Choosing N-representability conditions beyond P, Q and G: 6 electrons in 6 orbitals of the molecule BC=C=O with its H5–B–C2–C3 dihedral at 180°

The molecule C₂H₃BO (SMILES BC=C=O, with its heavy atoms numbered from the left), turned about its B–C2 bond so that the dihedral H5–B–C2–C3 is 180° (from 0°). Bond lengths in Å: B–C2 1.52; C2–C3 1.30; C3–O 1.16. We keep 6 electrons in 6 delocalized RHF/6-31G orbitals, named by their main parts, and freeze the other 22. Filled in the mean field: 1 = σ(B–C2), 2 = p(O) + π(C2–C3), 3 = p(O) − π(C2–C3). Empty: 4 = p(B) + π*(C2–C3–O), 5 = p(B) − π*(C2–C3–O), 6 = σ*(B–C2).

H = Σ h_pq E_pq + ½ Σ (pq|rs)(E_pq E_rs − δ_qr E_ps), where E_pq = a_p†a_q + b_p†b_q, and a and b annihilate up and down electrons. Our bounds are for this finite model, defined by these rounded integrals, with h_pq = h_qp, (pq|rs) = (qp|rs) = (rs|pq) and all others zero. Repulsion integrals under 12 were replaced by their mean field. All energies are in millihartree.
h11 = −2598, h22 = −2310, h33 = −2150, h44 = −1650, h55 = −1792, h66 = −1510, h16 = 248, h23 = 69, h24 = 32, h25 = −4, h34 = −88, h35 = −134, h45 = 196
(11|11) = 653, (11|22) = 237, (11|33) = 401, (11|44) = 365, (11|55) = 403, (11|66) = 573, (22|22) = 567, (22|33) = 350, (22|44) = 282, (22|55) = 351, (22|66) = 216, (33|33) = 397, (33|44) = 298, (33|55) = 387, (33|66) = 366, (44|44) = 374, (44|55) = 333, (44|66) = 370, (55|55) = 415, (55|66) = 382, (66|66) = 553
(13|13) = 36, (14|14) = 21, (15|15) = 17, (16|16) = 122, (23|23) = 96, (24|24) = 46, (25|25) = 56, (34|34) = 53, (35|35) = 93, (36|36) = 14, (45|45) = 100, (46|46) = 23, (56|56) = 22
(11|16) = −57, (11|23) = −76, (11|24) = −15, (11|34) = −53, (11|35) = 97, (11|45) = 36, (22|16) = −29, (22|23) = 107, (22|24) = 27, (22|25) = −24, (22|34) = 103, (22|35) = −73, (22|45) = −128, (33|16) = −66, (33|23) = −23, (33|25) = −15, (33|34) = 21, (33|35) = 58, (33|45) = −42, (44|16) = 37, (44|23) = −19, (44|25) = 19, (44|34) = −24, (44|35) = −15, (44|45) = 31, (55|16) = −56, (55|23) = −40, (55|24) = −31, (55|25) = 17, (55|34) = 21, (55|35) = 43, (55|45) = −45, (66|16) = −28, (66|23) = −68, (66|34) = −58, (66|35) = 81, (66|45) = 59
(13|14) = −20, (13|15) = 16, (13|46) = −13, (13|56) = −25, (14|46) = 19, (14|56) = 16, (15|36) = −14, (16|23) = 20, (16|34) = −24, (16|35) = −57, (16|45) = 45, (23|24) = 53, (23|25) = −45, (23|34) = 31, (23|35) = −57, (23|45) = −20, (24|25) = −47, (24|45) = 17, (25|35) = −12, (25|45) = −16, (34|35) = −27, (34|45) = −67, (35|45) = 21, (46|56) = 13

How cheaply can we bound the energy E of the lowest singlet to within 1? The variational 2-RDM (two-electron reduced density matrix) lower bound, or bootstrap, is a semidefinite program. Its unknowns are the one- and two-body moments (expectation values), and it minimizes ⟨H⟩ under conditions that the true state meets. The moments that it finds, the minimizer, need not be those of any state. They can be taken real, and averaged over spin rotations and the changes of orbitals' signs that leave H unchanged. We start with the sum rules ⟨N⟩ = 6, ⟨E_pq N⟩ = 6⟨E_pq⟩ and ⟨S²⟩ = 0, and with ⟨O†O⟩ ≥ 0 for every O that removes two electrons (the P condition), adds two (Q) or moves one (G). At each step we try further conditions, going on to larger ones, up to a limit, if none gains much. We shortlist them by their results, and from that list keep the cheapest that meets the target, or else the cheapest that gains at least two thirds as much as the best.

For orbital 1, say, α1 = a1†a1, β1 = b1†b1, α1′ = 1 − α1, n1 = E11, m1 = 2 − n1, S1 is its spin, and z1 and s1 project on zero and single occupation. A configuration lists the number of electrons in each orbital. The upper bound comes from a truncated configuration-interaction (CI) trial state, here multireference CISD (up to two electrons moved from 222000 or 220020), at −8848.69. Its main configurations, with their weights rounded down, are 222000 96.8%, 220020 0.84%, 220200 0.43%, 121011 0.37%, 022002 0.35%, 202110 0.26%. We build several such states with the help of full CI, which is affordable here, and pick one with a small error. Full CI also guides the search, by showing how much is left to gain. Numbers are computed in floating point unless they are called proved. Proved bounds are rounded outwards. Unproved energies and gains can be off by 1 in their last digit, as we round them so that they add up. Working uses the printed numbers, an expectation value given without working uses the unrounded moments, and a 0 may be a small number rounded.

Step 1. P, Q and G give −8852.23, which leaves a gap of 3.54. We show a few of the moments, rounded, in units of 10⁻⁴. We mostly pick ones that differ a lot from the trial state's, or that a test below depends on.
moment | meaning | trial state | minimizer
z1 | σ(B–C2) empty | 38 | 52
m1m2 | holes in σ(B–C2) times holes in orbital 2 | 0 | 95
m1n4 | holes in σ(B–C2) times electrons in orbital 4 | 19 | 104
m1n6 | holes in σ(B–C2) times electrons in σ*(B–C2) | 194 | 238
n4n5 | electrons in orbital 4 times electrons in orbital 5 | 55 | 194
S1·S5 | spin correlation of σ(B–C2) and orbital 5 | 9 | 21
E51E63 | electrons from σ(B–C2) to orbital 5 and from orbital 3 to σ*(B–C2) | −163 | 72
Against the trial state, the minimizer changes the terms of H that move no electrons by +7.2. Among the others, it saves most on moving two electrons from σ(B–C2) and orbital 3 to orbital 5 and σ*(B–C2) (−2.5), then two electrons from orbital 2 to orbitals 4 and 5 (−1.3).
With K = n4 + n5 + n6 electrons excited, ⟨K(K − 1)⟩/⟨K⟩ would be 1 for double excitations alone. It is 0.99 in the trial state and 1.66 in the minimizer, whose excitations come in larger bunches.

To find the numbered tests, we scan thousands of simple inequalities at the minimizer, and pick a few that it breaks, favouring short ones with a large estimated gain.

(1) W = S1·S6 − S1·S5 vanishes unless σ(B–C2) has an unpaired electron. If only orbital 6 has one too, W ≥ −¾, and if only 5 has, W ≥ −¼. If both have, W is 0 in the quartet and ±½√3 in the doublets. So, rounding down, W ≥ −⅞ s1.
⟨⅞ s1 + S1·S6 − S1·S5⟩ = ⅞(51) + (−39) − 21 ≈ −15.4, which is impossible. The trial state gives 3. Mixing in 15.4/18.4 ≈ 84% of the trial state would repair it, so alone it can close at most that much of the gap.

(2) X = β4 + α6 − α1′ takes integer values, so X(X − 1) ≥ 0.
⟨½X(X − 1)⟩ = ⟨α1′ − α1′β4 − α1′α6 + β4α6⟩ = 78 − 26 − 73 + 11 = −10, which is impossible. The trial state gives 2.7. So alone it can close at most 10/12.7 ≈ 79% of the gap.

Erdahl's T1 condition is ⟨O†O + OO†⟩ ≥ 0 for any sum O of products of three annihilators. The three-body terms cancel. T2 is like T1, but for products of a creator followed by two annihilators. T2′ extends T2 by letting each of its two squares add its own single annihilators, on any of the same orbitals, to O. Braces limit O to some orbitals. Three sets in braces give the orbitals for each of O's three factors. Doublet or quartet limits O to that spin. We can ask that a few orbitals have a positive reduced density matrix, with only the electron numbers and spins that the other orbitals can complete. Its higher moments are new unknowns, shared with any other condition on those orbitals.
A condition's cost is its number of Lagrange multipliers: one for an equation or inequality, and r(r + 1)/2 for each spin block with r rows, which makes 2034 for P, Q and G. Its least eigenvalue is that of its matrix at the current minimizer, in the moments' units, with a row for each distinct product of operators. Its gain is the rise in the bound when we add it and solve again. A density matrix has a row for each allowed state. Higher moments are chosen to make the least eigenvalue as large as possible, even where kept conditions share them.
To search for good orbitals for a type of condition, we estimate the gains of many choices, solve with up to three of the most promising, and list the best. Other candidates may just take the orbitals of a numbered test. In all we solve with 18 conditions, and list 8.
condition | cost | least eigenvalue | gain
(2) alone | 1 | – | 0.14
(1) alone | 1 | – | 0.08
T2 on {1,6} | 39 | −0.88 | 0.00
T2′ on {1,5} | 81 | −13 | 0.02
density matrix of {2,4,5} | 105 | −3.2 | 0.46
density matrix of {1,5,6} | 105 | −1.5 | 0.31
doublet T1 on {2,3,4}{2,3,4}{3,4,5} | 153 | −32 | 0.88
T2 on {2,3,4,5}†{4}{2,3,5} | 378 | −19 | 0.27
We keep doublet T1 on {2,3,4}{2,3,4}{3,4,5}, and the gap falls to 2.66.

Step 2.
moment | meaning | trial state | minimizer
z1 | σ(B–C2) empty | 38 | 50
m1m2 | holes in σ(B–C2) times holes in orbital 2 | 0 | 110
m1n5 | holes in σ(B–C2) times electrons in orbital 5 | 44 | 147
m1n6 | holes in σ(B–C2) times electrons in σ*(B–C2) | 194 | 233
E51E63 | electrons from σ(B–C2) to orbital 5 and from orbital 3 to σ*(B–C2) | −163 | 65
⟨K(K − 1)⟩/⟨K⟩ is 1.51, against 0.99 in the trial state.

(3) X = α2′ + α6 − α1′ takes integer values, so X(X − 1) ≥ 0.
⟨½X(X − 1)⟩ = ⟨α1′ − α1′α2′ − α1′α6 + α2′α6⟩ = 75 − 27 − 71 + 12 = −11, which is impossible. The trial state gives 4.4. So alone it can close at most 11/15.4 ≈ 71% of the gap.

(4) W = 2 S1·S6 + S1·S3 vanishes unless σ(B–C2) has an unpaired electron. If only orbital 6 has one too, W ≥ −3/2, and if only 3 has, W ≥ −¾. If both have, W is ¾ in the quartet and −¾ ± ½√3 in the doublets. So, rounding down, W ≥ −(13/8) s1.
⟨(13/8) s1 + 2 S1·S6 + S1·S3⟩ = (13/8)(49) + 2(−38) + (−20) ≈ −16.4, which is impossible. The trial state gives 3.1.

We solve with 15 conditions, and list 8.
condition | cost | least eigenvalue | gain
(3) alone | 1 | – | 0.10
T1 on {1,4,6} | 37 | −7.9 | 0.19
T2 on {2,3,5}†{1}{1,6} | 51 | −17 | 0.24
doublet T1 on {1,6}{1,6}{3,4,5} | 78 | −18 | 0.40
T2′ on {1,5} | 81 | −24 | 0.04
T1 on {1,6}{1,6}{3,4,5} | 84 | −18 | 0.47
density matrix of {1,2,6} | 105 | −1.1 | 0.16
density matrix of {1,3,6} | 105 | −0.51 | 0.40
We keep doublet T1 on {1,6}{1,6}{3,4,5}, and the gap falls to 2.26.

Step 3.
moment | meaning | trial state | minimizer
m1m2 | holes in σ(B–C2) times holes in orbital 2 | 0 | 107
m1m3 | holes in σ(B–C2) times holes in orbital 3 | 53 | 110
m1n6 | holes in σ(B–C2) times electrons in σ*(B–C2) | 194 | 231
m2n6 | holes in orbital 2 times electrons in σ*(B–C2) | 0 | 97
E51E63 | electrons from σ(B–C2) to orbital 5 and from orbital 3 to σ*(B–C2) | −163 | −30
⟨K(K − 1)⟩/⟨K⟩ is 1.50, against 0.99 in the trial state.

(5) This tests the amplitude for moving two electrons from orbitals 3 and 5 to σ(B–C2) and σ*(B–C2) with the T2 operators u = b3†a1a6, v = b6†a5a6, w = b6†a4a6 and x = b1†a3a6, writing (u,v) for ⟨u†v + vu†⟩.
(u,u) = ⟨α1β3′α6 + α1′β3α6′⟩ = ⟨α1′ − α1′β3′ − α1′α6 + β3′α6⟩ = 75 − 33 − 70 + 28 = 0
(v,v) = ⟨α5α6β6′ + α5′α6′β6⟩ = ⟨β6 + α5α6 − α5β6 − α6β6⟩ = 71 + 31 − 44 − 42 = 16
(w,w) = ⟨α4α6β6′ + α4′α6′β6⟩ = ⟨β6 + α4α6 − α4β6 − α6β6⟩ = 71 + 12 − 15 − 42 = 26
(x,x) = ⟨β1′α3α6 + β1α3′α6′⟩ = ⟨α3′ − β1′α3′ + β1′α6 − α3′α6⟩ = 204 − 33 + 45 − 22 = 194
(u,v) = ⟨−a1†b6†b3a5⟩ = −15
(u,w) = ⟨−a1†b6†b3a4⟩ = −8
(u,x) = ⟨−a3†b3†b1a1⟩ = −39
(v,w) = ⟨a5†a4α6 − a5†a4β6⟩ = −7 − (−5) = −2
(v,x) = ⟨−a3†b6†b1a5⟩ = 28
(w,x) = ⟨−a3†b6†b1a4⟩ = 18
For O = 10u + 4v + 2w + x, (O,O) = 100(0) + 16(16) + 4(26) + 194 + 80(−15) + 40(−8) + 20(−39) + 16(−2) + 8(28) + 4(18) = −1482, which is impossible. The trial state gives 214.

We solve with 26 conditions, and list 12.
condition | cost | least eigenvalue | gain
(5) with any coefficients | 10 | −12 | 0.30
T2′ on {2,6} | 81 | −3.8 | 0.01
T1 on {1,6}{1,6}{3,4,5} | 84 | −5.9 | 0.07
density matrix of {1,3,6} | 105 | −0.69 | 0.27
T1 on {1,4}{1,3,6}{1,4,5} | 259 | −13 | 0.29
T2 on {1,3,6}†{6}{1,3,4,5} | 378 | −12 | 0.32
T2 on {1,3,4,5,6}†{6}{1,3,6} | 380 | −11 | 0.33
T2 on {1,3,6} | 423 | −7.9 | 0.20
T2 on {1,3,5,6}†{1,6}{1,3,6} | 606 | −13 | 0.33
density matrix of {1,3,5,6} | 860 | −0.65 | 0.69
T1 on {1,3,4,5,6} | 875 | −15 | 0.62
T2′ on {1,3,5,6}†{1,3,6}{1,3,6} | 1068 | −15 | 0.38
The last addition has cut the gain of T1 on {1,6}{1,6}{3,4,5} from 0.47 to 0.07. We keep the density matrix of {1,3,5,6}, and the gap falls to 1.57.

Step 4.
moment | meaning | trial state | minimizer
m1m2 | holes in σ(B–C2) times holes in orbital 2 | 0 | 65
m1n4 | holes in σ(B–C2) times electrons in orbital 4 | 19 | 74
m2n5 | holes in orbital 2 times electrons in orbital 5 | 116 | 154
m3n5 | holes in orbital 3 times electrons in orbital 5 | 443 | 463
E61E53 | electrons from σ(B–C2) to σ*(B–C2) and from orbital 3 to orbital 5 | 1119 | 1207
Against the trial state, the minimizer changes the terms of H that move no electrons by +3.90. Among the others, it saves most on moving two electrons from σ(B–C2) and orbital 3 to orbital 5 and σ*(B–C2) (−1.08), then a pair from orbital 3 to orbital 4 (−0.62), then an electron from σ(B–C2) to σ*(B–C2) (−0.58).
⟨K(K − 1)⟩/⟨K⟩ is 1.25, against 0.99 in the trial state.

(6) X = α2′ + α3′ − α5 takes integer values, so X(X − 1) ≥ 0.
⟨½X(X − 1)⟩ = ⟨α5 + α2′α3′ − α2′α5 − α3′α5⟩ = 158 + 4 − 41 − 125 = −4, which is impossible. The trial state gives 2.7.

(7) This tests the amplitude for moving an electron from orbital 2 to orbital 5 with the T2 operators u = a2†a1a6, v = a5†a1a6, w = b5†a1b6 and x = b1†b2a6.
(u,u) = ⟨α1α2′α6 + α1′α2α6′⟩ = ⟨α1′ − α1′α2′ − α1′α6 + α2′α6⟩ = 74 − 17 − 67 + 9 = −1, which is already impossible
(v,v) = ⟨α1α5′α6 + α1′α5α6′⟩ = ⟨α6 + α1′α5 − α1′α6 − α5α6⟩ = 70 + 17 − 67 − 12 = 8
(w,w) = ⟨α1β5′β6 + α1′β5β6′⟩ = ⟨β6 + α1′β5 − α1′β6 − β5β6⟩ = 70 + 24 − 41 − 12 = 41
(x,x) = ⟨β1′β2α6 + β1β2′α6′⟩ = ⟨β2′ − β1′β2′ + β1′α6 − β2′α6⟩ = 67 − 17 + 41 − 11 = 80
(u,v) = ⟨a5†a2α1′ − a5†a2α6⟩ = −6 − (−4) = −2
(u,w) = ⟨a6†b5†b6a2⟩ = 4
(u,x) = ⟨a2†b2†b1a1⟩ = 8
(v,w) = ⟨a5†b6†b5a6⟩ = 12
(v,x) = ⟨a5†b2†b1a1⟩ = 2
(w,x) = 0
For O = 11u + 4v − 2w − x, (O,O) = 121(−1) + 16(8) + 4(41) + 80 + 88(−2) − 44(4) − 22(8) − 16(12) − 8(2) + 4(0) = −485, which is impossible. The trial state gives 536. So alone it can close at most 485/1021 ≈ 48% of the gap.

A triangle inequality says that the probabilities of an occupation pattern on three spin orbitals and of its opposite have a nonnegative sum.
We solve with 17 conditions, and list 9.
condition | cost | least eigenvalue | gain
(7) alone | 1 | – | 0.01
density matrix of {2,3,5} | 105 | −0.52 | 0.18
T2 on {2,3,5} | 423 | −2.7 | 0.03
all triangle inequalities | 440 | −3.6 | 0.03
T2′ on {2,3,5} | 606 | −2.7 | 0.03
density matrix of {2,3,4,5} | 860 | −0.42 | 0.59
T1 on {1,2,3,4,5} | 875 | −12 | 0.38
T1 on {1,3,4,5,6} | 875 | −6.9 | 0.22
T1 on {2,3}{1,3,4,5}{1,3,4,5,6} | 1082 | −9.5 | 0.38
We keep the density matrix of {2,3,4,5}, and the gap falls to 0.98.

These four additions cost 1951, and meet the target. Leaving out each addition in turn would lose 0.00, 0.02, 0.69 and 0.59. So doublet T1 on {2,3,4}{2,3,4}{3,4,5}, the costliest that the target can spare, could now be dropped, which would save 153 and leave a gap of 0.98. For comparison, P, Q and G would leave 1.15 with all of T1 at a cost of 2695, or 0.63 with all of T2′ at a cost of 30201.

For the conditions that we kept, the Lagrange multipliers write H as a constant plus terms with nonnegative expectation values (a sum-of-squares certificate, too long to print). Rounding them and the trial state, checking in exact arithmetic and rounding the result outwards proves −8849.68 ≤ E ≤ −8848.69.
Evaluating the certificate in the trial state shows where the remaining gap is, rounded so as to add up: 0.08 in P, 0.07 in Q, 0.53 in G, 0.02 in doublet T1 on {1,6}{1,6}{3,4,5}, 0.09 in the density matrix of {1,3,5,6} and 0.19 in the density matrix of {2,3,4,5}. The other condition has under 0.01. Full CI gives −8849.26, so 0.57 of the gap is the trial state's own error.